Anisotropic chiral Rabi model: lowest level of a sector

A doublet (σz = ±1, σ₊ = σ₋† = |↑⟩⟨↓|) couples to untruncated oscillators a and b. In units of a's quantum,
H = a†a + 1.5b†b + 0.1σz + 0.4(aσ₊ + a†σ₋) + 0.6(b†σ₊ + bσ₋).
Enclose the lowest energy E among the states that H connects to |0,0,↓⟩ (no quanta in a, none in b).

Bounds are rounded outwards (lower ones down, upper ones up). Gaps, misses and percentage errors come from the printed numbers.

aσ₊ annihilates |0,0,↓⟩, and b†σ₊ and a†σ₋ alternately generate |0,0,↓⟩, |0,1,↑⟩, |1,1,↓⟩, |1,2,↑⟩, |2,2,↓⟩, …. In this chain d(n) = ⟨n|H|n⟩ and β(n) = ⟨n−1|H|n⟩², counting sites from 0.
|j,j,↓⟩: d(2j) = j + 1.5j − 0.1 = 2.5j − 0.1, β(2j) = 0.16j.
|j,j+1,↑⟩: d(2j+1) = j + 1.5(j+1) + 0.1 = 2.5j + 1.6, β(2j+1) = 0.36(j+1).
Thus d = −0.1, 1.6, 2.4, 4.1, 4.9, 6.6, 7.4, 9.1, … and β = 0, 0.36, 0.16, 0.72, 0.32, 1.08, 0.48, 1.44, ….

For any weight q > 0, a link can lower the energy by at most qψ(n)² + (β/q)ψ(n−1)², by a completed square. So H ≥ diag R, with R(n) = d(n) − q(n) − β(n+1)/q(n+1) and q(0) = 0. The weights q(2j) = 1.6j and q(2j+1) = 1.6(j+1) give
R(2j) = 2.5j − 0.1 − 1.6j − 0.225 = 0.9j − 0.325,
R(2j+1) = 2.5j + 1.6 − 1.6(j+1) − 0.1 = 0.9j − 0.1.
So R = −0.325, −0.1, 0.575, 0.8, 1.475, … and E ≥ R(0) = −0.325.

Now keep sites 0 to 3 exact. For the tail, q(2j) = 2j and q(2j+1) = 2(j+1) give
R(2j) = 2.5j − 0.1 − 2j − 0.18 = 0.5j − 0.28,
R(2j+1) = 2.5j + 1.6 − 2(j+1) − 0.08 = 0.5j − 0.48.
Beyond site 3, R(n) ≥ R(5) = 0.52 ≥ x = −0.2965, so there the pivots of H − x, eliminated inwards by p(n) = d(n) − x − β(n+1)/p(n+1), are at least q(n). From q(4) = 4, rounding down:
p(3): 4.3965 − 0.32/4 → 4.3165
p(2): 2.6965 − 0.72/4.3165 → 2.5296
p(1): 1.8965 − 0.16/2.5296 → 1.8332
p(0): 0.1965 − 0.36/1.8332 → 0.0001
All are positive, so E ≥ −0.2965. The state ψ = (100, −33, 5, −1) has Σψ² = 11115 and Σdψ² = −1000 + 1742.4 + 60 + 4.1 = 806.5, and the links subtract 2(3300√0.36 + 165√0.16 + 5√0.72) ≥ 4100.4, so ⟨H⟩ ≤ (806.5 − 4100.4)/11115 ≤ −0.2963.

The coupling lowers the level by S = d(0) − E ≈ 0.196. Each row is a separate certificate, whose pivots keep more digits than the worked ones.
last site kept | lower (pivots) | upper (chain cut there) | gap/S | time
1 | −0.2981 | −0.2904 | 0.039 | 3 ms
2 | −0.29642 | −0.29600 | 0.0021 | 3 ms
3 | −0.2963851 | −0.2963777 | 3.8e-5 | 3 ms
4 | −0.29638355 | −0.29638334 | 1.1e-6 | 3 ms
5 | −0.2963835205 | −0.2963835183 | 1.1e-8 | 3 ms

The bound −0.325 misses by 15% of S, of which 84% is ⟨R⟩ − R(0) and 16% the dropped squares. Uncertified, ⟨a†a⟩ ≈ 0.00251, ⟨b†b⟩ ≈ 0.0991 and ⟨σz⟩ ≈ −0.807.

Second-order perturbation theory about site 0 gives −0.1 − 0.36/1.7 ≈ −0.31176, which is too low by 7.8% of S. Fourth order adds (0.36/1.7²)(0.36/1.7 − 0.16/2.5) ≈ 0.01841, and the sum, −0.29335, is too high by 1.5% of S.

With the couplings scaled by λ, new round weights, and the miss and S taken from each row's upper bound:
λ | bound from the least R | E | its miss/S
0.25 | −0.11500 | [−0.11317, −0.11316] | 14%
0.5 | −0.15625 | [−0.15185, −0.15184] | 8.5%
1.5 | −0.5440 | [−0.5112, −0.5111] | 8.0%
2 | −0.8200 | [−0.7772, −0.7771] | 6.3%
3 | −1.4760 | [−1.4227, −1.4226] | 4.0%